Uncertainty principles compared for a quadratic-plus-quartic potential in three dimensions

(a) A particle in three dimensions has H = −∇² + V with V = r⁴ − r² (ħ²/2m = 1). E₀ is its lowest energy with angular momentum ℓ = 1. Find which inequalities for the kinetic energy T bound E₀, and how well.
(b) As in (a), with V = 2r⁴ − r².
(c) As in (a), with V = 4r⁴ − r².

Bounds are rounded outwards (lower ones down, upper ones up). Gaps and percentages come from the rounded numbers as printed.

(a) Writing ψ = rYf(r), with Y a spherical harmonic, makes f a radial function in 5 dimensions, with ∇²f = f″ + 4f′/r and weight r⁴.

The radial field r^q has divergence (q + 4)r^(q − 1), so Cauchy–Schwarz gives 4T⟨r^(2q)⟩ ≥ (q + 4)²⟨r^(q − 1)⟩². The power means ⟨r^k⟩^(1/k) grow with k.

Hardy, q = −1. T ≥ (9/4)⟨1/r²⟩, so H ≥ U = r⁴ − r² + 9/(4r²), and
  r²(U − 21/10) = r⁶ − r⁴ − 21r²/10 + 9/4 = (r² − 6/5)²(r² + 19/20) + (9/20)(r² − 7/5)² ≥ 0
gives E₀ ≥ 21/10 = 2.1.

Coulomb, q = 0. With s = 1/⟨1/r⟩, T ≥ 4/s². But ⟨r²⟩ ≥ s² points the wrong way for −r², so the minimum of s⁴ − s² + 4/s², about 3.411, is not shown to be a bound.

Heisenberg, q = 1. With s = √⟨r²⟩, T ≥ 25/(4s²), while ⟨r⁴⟩ ≥ s⁴ and ⟨r²⟩ = s². So ⟨H⟩ ≥ F = s⁴ − s² + 25/(4s²), and
  s²(F − 29/6) = s⁶ − s⁴ − 29s²/6 + 25/4 = (s² − 5/3)²(s² + 131/60) + (3/20)(s² − 10/9)² ≥ 0
gives E₀ ≥ 29/6 > 4.83.

Upper bound. The mean energy of any trial state is at least E₀. The state f = e^(−ar²/2) has ⟨rⁿ⁺²⟩/⟨rⁿ⟩ = (n + 5)/(2a), and kinetic energy 5a/2. So ⟨H⟩ = 5a/2 + 35/(4a²) − 5/(2a), which has a minimum near a = 1.74, and a = 5/3 gives E₀ ≤ 25/6 + 63/20 − 3/2 = 349/60 < 5.82.

A more flexible state does better. Take f = (1 + r²)φ with φ = e^(−5r²/4), so that f′/φ = −5r³/2 − r/2. Averaging over the normalized φ², ⟨rⁿ⁺²⟩/⟨rⁿ⟩ = (n + 5)/5, so ⟨r²⟩ = 1, ⟨r⁴⟩ = 7/5, ⟨r⁶⟩ = 63/25 and ⟨r⁸⟩ = 693/125. Then
  norm = ⟨r⁴ + 2r² + 1⟩ = 7/5 + 2 + 1 = 22/5
  kinetic = ⟨25r⁶/4 + 5r⁴/2 + r²/4⟩ = 63/4 + 7/2 + 1/4 = 39/2
  potential = ⟨r⁸ + r⁶ − r⁴ − r²⟩ = 693/125 + 63/25 − 7/5 − 1 = 708/125
and E₀ ≤ (39/2 + 708/125)/(22/5) = 6291/1100 < 5.72.

So 4.83 ≤ E₀ ≤ 5.72, a gap of 15% of the height above the bottom of the well (5.95). Numerically (uncertified) E₀ ≈ 5.704. On the same scale the lower bounds 2.10 and 4.83 miss it by 61% and 15%, and the upper bounds 5.82 and 5.72 by 1.9% and 0.27%.

(b) Hardy, q = −1. T ≥ (9/4)⟨1/r²⟩, so H ≥ U = 2r⁴ − r² + 9/(4r²), and
  r²(U − 77/24) = 2r⁶ − r⁴ − 77r²/24 + 9/4 = (r² − 11/12)²(2r² + 8/3) + 1/108 ≥ 0
gives E₀ ≥ 77/24 > 3.208.

Coulomb, q = 0. With s = 1/⟨1/r⟩, T ≥ 4/s². But ⟨r²⟩ ≥ s² points the wrong way for −r², so the minimum of 2s⁴ − s² + 4/s², about 4.956, is not shown to be a bound.

Heisenberg, q = 1. With s = √⟨r²⟩, T ≥ 25/(4s²), while ⟨r⁴⟩ ≥ s⁴ and ⟨r²⟩ = s². So ⟨H⟩ ≥ F = 2s⁴ − s² + 25/(4s²), and
  s²(F − 55/8) = 2s⁶ − s⁴ − 55s²/8 + 25/4 = (s² − 5/4)²(2s² + 4) ≥ 0
gives E₀ ≥ 55/8 = 6.875.

Upper bound. The state f = e^(−ar²/2) has ⟨rⁿ⁺²⟩/⟨rⁿ⟩ = (n + 5)/(2a), and kinetic energy 5a/2. So ⟨H⟩ = 5a/2 + 35/(2a²) − 5/(2a), which has a minimum near a = 2.27, and a = 7/3 gives E₀ ≤ 35/6 + 45/14 − 15/14 = 335/42 < 7.977.

A more flexible state does better. Take f = (1 + 3r²/4)φ with φ = e^(−3r²/2), so that f′/φ = −9r³/4 − 3r/2. Averaging over the normalized φ², ⟨rⁿ⁺²⟩/⟨rⁿ⟩ = (n + 5)/6, so ⟨r²⟩ = 5/6, ⟨r⁴⟩ = 35/36, ⟨r⁶⟩ = 35/24 and ⟨r⁸⟩ = 385/144. Then
  norm = ⟨9r⁴/16 + 3r²/2 + 1⟩ = 35/64 + 5/4 + 1 = 179/64
  kinetic = ⟨81r⁶/16 + 27r⁴/4 + 9r²/4⟩ = 945/128 + 105/16 + 15/8 = 2025/128
  potential = ⟨9r⁸/8 + 39r⁶/16 + r⁴/2 − r²⟩ = 385/128 + 455/128 + 35/72 − 5/6 = 895/144
and E₀ ≤ (2025/128 + 895/144)/(179/64) = 25385/3222 < 7.879.

So 6.875 ≤ E₀ ≤ 7.879, a gap of 13% of the height above the bottom of the well (7.99). Numerically (uncertified) E₀ ≈ 7.8632. On the same scale the lower bounds 3.208 and 6.875 miss it by 58% and 12%, and the upper bounds 7.977 and 7.879 by 1.4% and 0.20%.

(c) Hardy, q = −1. T ≥ (9/4)⟨1/r²⟩, so H ≥ U = 4r⁴ − r² + 9/(4r²), and
  r²(U − 53/12) = 4r⁶ − r⁴ − 53r²/12 + 9/4 = 4r²(r² − 3/4)² + 5(r² − 2/3)² + 1/36 ≥ 0
gives E₀ ≥ 53/12 > 4.416.

Coulomb, q = 0. With s = 1/⟨1/r⟩, T ≥ 4/s². But ⟨r²⟩ ≥ s² points the wrong way for −r², so the minimum of 4s⁴ − s² + 4/s², about 6.744, is not shown to be a bound.

Heisenberg, q = 1. With s = √⟨r²⟩, T ≥ 25/(4s²), while ⟨r⁴⟩ ≥ s⁴ and ⟨r²⟩ = s². So ⟨H⟩ ≥ F = 4s⁴ − s² + 25/(4s²), and
  s²(F − 46/5) = 4s⁶ − s⁴ − 46s²/5 + 25/4 = 4s²(s² − 1)² + 7(s² − 33/35)² + 19/700 ≥ 0
gives E₀ ≥ 46/5 = 9.2.

Upper bound. The state f = e^(−ar²/2) has ⟨rⁿ⁺²⟩/⟨rⁿ⟩ = (n + 5)/(2a), and kinetic energy 5a/2. So ⟨H⟩ = 5a/2 + 35/a² − 5/(2a), which has a minimum near a = 2.93, and a = 3 gives E₀ ≤ 15/2 + 35/9 − 5/6 = 95/9 < 10.556.

A more flexible state does better. Take f = (1 + 4r²/3)φ with φ = e^(−2r²), so that f′/φ = −16r³/3 − 4r/3. Averaging over the normalized φ², ⟨rⁿ⁺²⟩/⟨rⁿ⟩ = (n + 5)/8, so ⟨r²⟩ = 5/8, ⟨r⁴⟩ = 35/64, ⟨r⁶⟩ = 315/512 and ⟨r⁸⟩ = 3465/4096. Then
  norm = ⟨16r⁴/9 + 8r²/3 + 1⟩ = 35/36 + 5/3 + 1 = 131/36
  kinetic = ⟨256r⁶/9 + 128r⁴/9 + 16r²/9⟩ = 35/2 + 70/9 + 10/9 = 475/18
  potential = ⟨64r⁸/9 + 80r⁶/9 + 4r⁴/3 − r²⟩ = 385/64 + 175/32 + 35/48 − 5/8 = 2225/192
and E₀ ≤ (475/18 + 2225/192)/(131/36) = 21875/2096 < 10.437.

So 9.200 ≤ E₀ ≤ 10.437, a gap of 12% of the height above the bottom of the well (10.5). Numerically (uncertified) E₀ ≈ 10.4270. On the same scale the lower bounds 4.416 and 9.200 miss it by 57% and 12%, and the upper bounds 10.556 and 10.437 by 1.2% and 0.095%.